Glauber dynamics of the Blume–Capel model on the rectangular lattice

Every site of the rectangular lattice (each site has 2 horizontal bonds and 2 vertical bonds) has a spin +, 0 or −. A configuration's weight has a factor 4/3 per horizontal bond that is ++ or −− (its inverse if +−) and 4/5 per vertical bond that is ++ or −− (its inverse if +−). At rate 1 each site is redrawn given the rest. Bound the generator's least nonzero decay rate Δ, for all large periodic systems whose sides are multiples of 6 cells.

All bounds and ranges are rounded outwards (lower limits down, upper ones up). The percentage width comes from the printed bounds.

Dobrushin's bound. A one-site difference between two coupled copies heals at rate 1. It spreads to a neighbour no faster than its influence, the total variation by which it changes that neighbour's law. So Δ ≥ 1 − Σ influence. Throughout, outside neighbours are treated as independent, even if shared or adjacent, which only adds cases. A site's law, as one neighbour (the partner) changes, with one row for each value of its odds, up to symmetry:
other neighbours | odds +:0:− without the partner | odds if the partner is +, 0, − | influence (decimals rounded up)
horizontal bond:
horizontal 0, vertical +− | 1:1:1 | 16:12:9, 1:1:1, 9:12:16 | 7/37
horizontal 0, vertical +0 | 16:20:25 | 256:240:225, 16:20:25, 9:15:25 | 1000/5047
horizontal 0, vertical ++ | 256:400:625 | 4096:4800:5625, 256:400:625, 144:300:625 | 0.1973
horizontal +, vertical −− | 625:300:144 | 625:225:81, 625:300:144, 625:400:256 | 0.1835
horizontal +, vertical 0− | 25:15:9 | 400:180:81, 25:15:9, 25:20:16 | 0.1954
horizontal +, vertical +− | 16:12:9 | 256:144:81, 16:12:9, 1:1:1 | 287/1443
horizontal +, vertical +0 | 256:240:225 | 4096:2880:2025, 256:240:225, 16:20:25 | 0.1928
horizontal +, vertical ++ | 4096:4800:5625 | 65536:57600:50625, 4096:4800:5625, 256:400:625 | 0.1966
vertical bond:
horizontal +−, vertical 0 | 1:1:1 | 16:20:25, 1:1:1, 25:20:16 | 9/61
horizontal +−, vertical + | 16:20:25 | 256:400:625, 16:20:25, 1:1:1 | 66/427
horizontal +0, vertical − | 25:15:9 | 16:12:9, 25:15:9, 625:300:144 | 0.1523
horizontal +0, vertical 0 | 16:12:9 | 256:240:225, 16:12:9, 25:15:9 | 783/5047
horizontal +0, vertical + | 256:240:225 | 4096:4800:5625, 256:240:225, 16:12:9 | 0.1504
horizontal ++, vertical − | 400:180:81 | 256:144:81, 400:180:81, 625:225:81 | 0.1391
horizontal ++, vertical 0 | 256:144:81 | 4096:2880:2025, 256:144:81, 400:180:81 | 0.1501
horizontal ++, vertical + | 4096:2880:2025 | 65536:57600:50625, 4096:2880:2025, 256:144:81 | 0.1551
With the largest influences rounded up, 1 − (2·0.1989 + 2·0.1552) gives Δ ≥ 0.2918.

Pairs. Minus the generator is a sum H of projectors hₓ = 1 − (conditional average over site x), which commute unless adjacent, so H² ≥ H + Σ{h,h′} over bonds. Also {h,h′} ≥ −c(h + h′), with c the two sites' maximal correlation given the rest. The largest distinct values:
bond | their odds without each other | joint weights | c²
horizontal | 256:240:225, 256:240:225 | [[65536,46080,32400], [46080,43200,40500], [32400,40500,50625]] | 0.0356
horizontal | 256:240:225, 1:1:1 | [[4096,3072,2304], [2880,2880,2880], [2025,2700,3600]] | 0.0357
horizontal | 256:240:225, 225:240:256 | [[102400,81920,65536], [72000,76800,81920], [50625,72000,102400]] | 0.0357
horizontal | 1:1:1, 1:1:1 | [[16,12,9], [12,12,12], [9,12,16]] | 49/1369
vertical | 256:240:225, 256:240:225 | [[65536,76800,90000], [76800,72000,67500], [90000,67500,50625]] | 0.0217
vertical | 256:240:225, 1:1:1 | [[4096,5120,6400], [4800,4800,4800], [5625,4500,3600]] | 0.0217
vertical | 256:240:225, 225:240:256 | [[36864,49152,65536], [43200,46080,49152], [50625,43200,36864]] | 0.0217
vertical | 1:1:1, 1:1:1 | [[16,20,25], [20,20,20], [25,20,16]] | 81/3721
So c ≤ 7/37 on horizontal bonds and 9/61 on vertical bonds. Then 1 − (2·7/37 + 2·9/61) gives Δ ≥ 0.326.

Clusters. A semidefinite program shares the products in H² among the connected sets of k sites, so that each set's Σb{h,h′} + Σah is ≥ 0 for every boundary. Then Δ ≥ 1 − Σa, summed over the sets that contain a site.
k | shapes | boundary cases | Δ ≥ (each a constant) | Δ ≥ (each a depends on the neighbours) | unknowns in the latter | seconds
2 | 2 | 240 | 0.326 | 0.354 | 90 | 0.6

Upper bound. Δ ≤ ⟨H²⟩/⟨H⟩ for any test function. Take Σεₓuₓ, with u = 1, 0, −1 on +, 0, − and ε changing sign across vertical bonds only. With dₓ = hₓuₓ, the ratio is 1 + 2Σ_bonds Re(ε*ε′)⟨dd′⟩/Σ_sites |ε|²⟨d²⟩. Each average lies between its extremes over all boundary conditions of a surrounding patch:
patch | ⟨d²⟩ | ⟨dd′⟩ horizontal | ⟨dd′⟩ vertical | Δ ≤
8 sites (0.8 s) | 0.582 to 0.616 | −0.112 to −0.1 | 0.0766 to 0.0854 | 0.427
10 sites (2 s) | 0.592 to 0.611 | −0.11 to −0.102 | 0.0783 to 0.0848 | 0.410
Per cell, the last is 1 + (−2·0.102 − 2·0.0783)/(0.611). So 0.354 ≤ Δ ≤ 0.410, a width of 14% of the upper bound.